The ground-state spin of Mn₉Cu₃ as a triangulated polyhedron with 12 vertices

Sites 1, 2, 4, 6…10, 12 are Mn²⁺ (s = 5/2); sites 3, 5, 11 are Cu²⁺ (s = 1/2). H = Σ J Sᵢ·Sⱼ over 30 bonds (model values, cm⁻¹):
J = 30 on 2–3, 2–5, 3–4, 3–7, 3–9, 4–5, 5–6, 5–10, 6–11, 7–11, 9–11, 10–11
J = 10 on 1–3, 1–5, 3–8, 5–12, 8–11, 11–12
J = 6 on 1–2, 1–4, 2–6, 2–7, 4–9, 4–10, 6–7, 6–12, 7–8, 8–9, 9–10, 10–12
Without diagonalizing, which total spin from 0 to 24 has the least energy E(S)? M is the total Sᶻ.

Bounds are rounded outwards (lower ones down, upper ones up). Differences and the percentage come from the printed bounds.

Lieb–Mattis fails on the loop 1–2–3–1, with its 3 antiferromagnetic bonds. A best collinear state turns 2, 4, 6, 8, 10 down and frustrates 10 bonds, for an energy −975 + 2×275 = −425 and |M| = 1. Others tie with it at |M| = 2 and 3. A matrix-product state certifies E(0) ≤ −623.18. Any sector with a lower bound above that is out.

Split H − 48M into solvable pieces and their symmetry images, whose minima add up to a lower bound. S(A) sums the spins on the sites A, and a ⊗ b → c gives the sizes of two spins and of their sum. M′ is a piece's own M:
  S₁·S₃ − 3M′ is least at 5/2 ⊗ 1/2 → 2: −1.75 − 3×2 = −7.75; likewise S₁·S₅, S₃·S₈, S₅·S₁₂, S₈·S₁₁ and S₁₁·S₁₂
  24 S₃·S(2,4,7,9) is least at 1/2 ⊗ 10 → 19/2: 24×(−5.5) = −132; likewise S₅·S(2,4,6,10) and S₁₁·S(6,7,9,10)
  3 S₃·S(1,2,4,7,8,9) is least at 1/2 ⊗ 15 → 29/2: 3×(−8) = −24; likewise S₅·S(1,2,4,6,10,12) and S₁₁·S(6…10,12)
  1.5 S(1,2,3)² − 10.5M′ is least at spin 5/2: 1.5×8.75 − 10.5×(5/2) = −13.125 [12 images]
  3 S(2,6,7)² − 27M′ is least at spin 7/2: 3×15.75 − 27×(7/2) = −47.25; likewise S(4,9,10)²
Bonds in several pieces get their full J: 2×3 = 6 on 1–2; 3×3 + 1 = 10 on 1–3; 24 + 2×3 = 30 on 2–3 (and bonds equivalent by symmetry). The pieces' fields total 4×10.5 + 2×3 = 48 on 1, 3, 5, 8, 11, 12; 27 + 2×10.5 = 48 on 2, 4, 6, 7, 9, 10. Subtract the squares' s(s+1) terms, 486. The sum is −6×7.75 − 3×132 − 3×24 − 12×13.125 − 2×47.25 − 486 = −1252.5, so at M = S, E(S) ≥ −1252.5 + 48S. That reaches −623.18 at S ≈ 13.11, and excludes S ≥ 14.

A moment bound minimizes ⟨H⟩ requiring only ⟨O†O⟩ ≥ 0 for spin polynomials O of a given degree (at degree 3, scalars and vectors on connected sites), and that S² acts as S(S+1) in the moments used. Optimality adds two facts about a sector's lowest state: ⟨[H, Sᵢ·Sⱼ×Sₖ]⟩ = 0, and ⟨[O, [H, O]]⟩ ≥ 0 for O = Σ c Sᵢ·Sⱼ. Certified bounds on E(S) (costs are for S = 0), with a dash where one wasn't run:
S | multiplets | degree 1 (11 moments, <0.1 s) ≥ | degree 2 (220, 0.2 s) ≥ | + optimality (220, 0.3 s) ≥ | + degree 3 (2101, 8 s) ≥ | trial ≤
0 | 104,454 | −856.77 | −632.20 | −630.03 | −624.04 | −623.18
1 | 303,183 | −864.36 | −631.30 | −629.24 | −623.52 | −619.84
2 | 472,925 | −870.24 | −628.97 | −627.08 | −621.27 | –
3 | 599,242 | −874.59 | −624.98 | −623.19 | −617.15 | –
4 | 674,046 | −877.08 | −619.03 | – | – | –
5 | 696,305 | −877.51 | −610.92 | – | – | –
6 | 671,419 | −875.75 | −600.47 | – | – | –
7 | 609,588 | −871.75 | −587.57 | – | – | –
8 | 523,620 | −865.48 | −572.14 | – | – | –
9 | 426,627 | −856.88 | −554.09 | – | – | –
10 | 330,057 | −845.95 | −533.38 | – | – | –
11 | 242,426 | −832.63 | −509.94 | – | – | –
12 | 168,862 | −816.89 | −483.74 | – | – | –
13 | 111,321 | −798.69 | −454.74 | – | – | –
The spins not listed are already excluded.

Degree 1 removes none; degree 2 removes S = 4 to 13; optimality removes none; degree 3 removes S = 2 and 3. E(0) is enclosed to 0.86 cm⁻¹ (0.14% of 623.18). The bounds don't decide between S = 0 and 1. The trial energy for S = 1 is 3.34 cm⁻¹ above that for 0, and E(1) is enclosed to 3.68.

Uncertified, symmetrized ⟨Sᵢ·Sⱼ⟩ at S = 0 in the last relaxation (trial state in brackets), for one bond of each symmetry class: −7.35 (−7.35) on 1–2, 0.65 (0.65) on 1–3, −0.76 (−0.76) on 2–3, −3.42 (−3.41) on 2–6.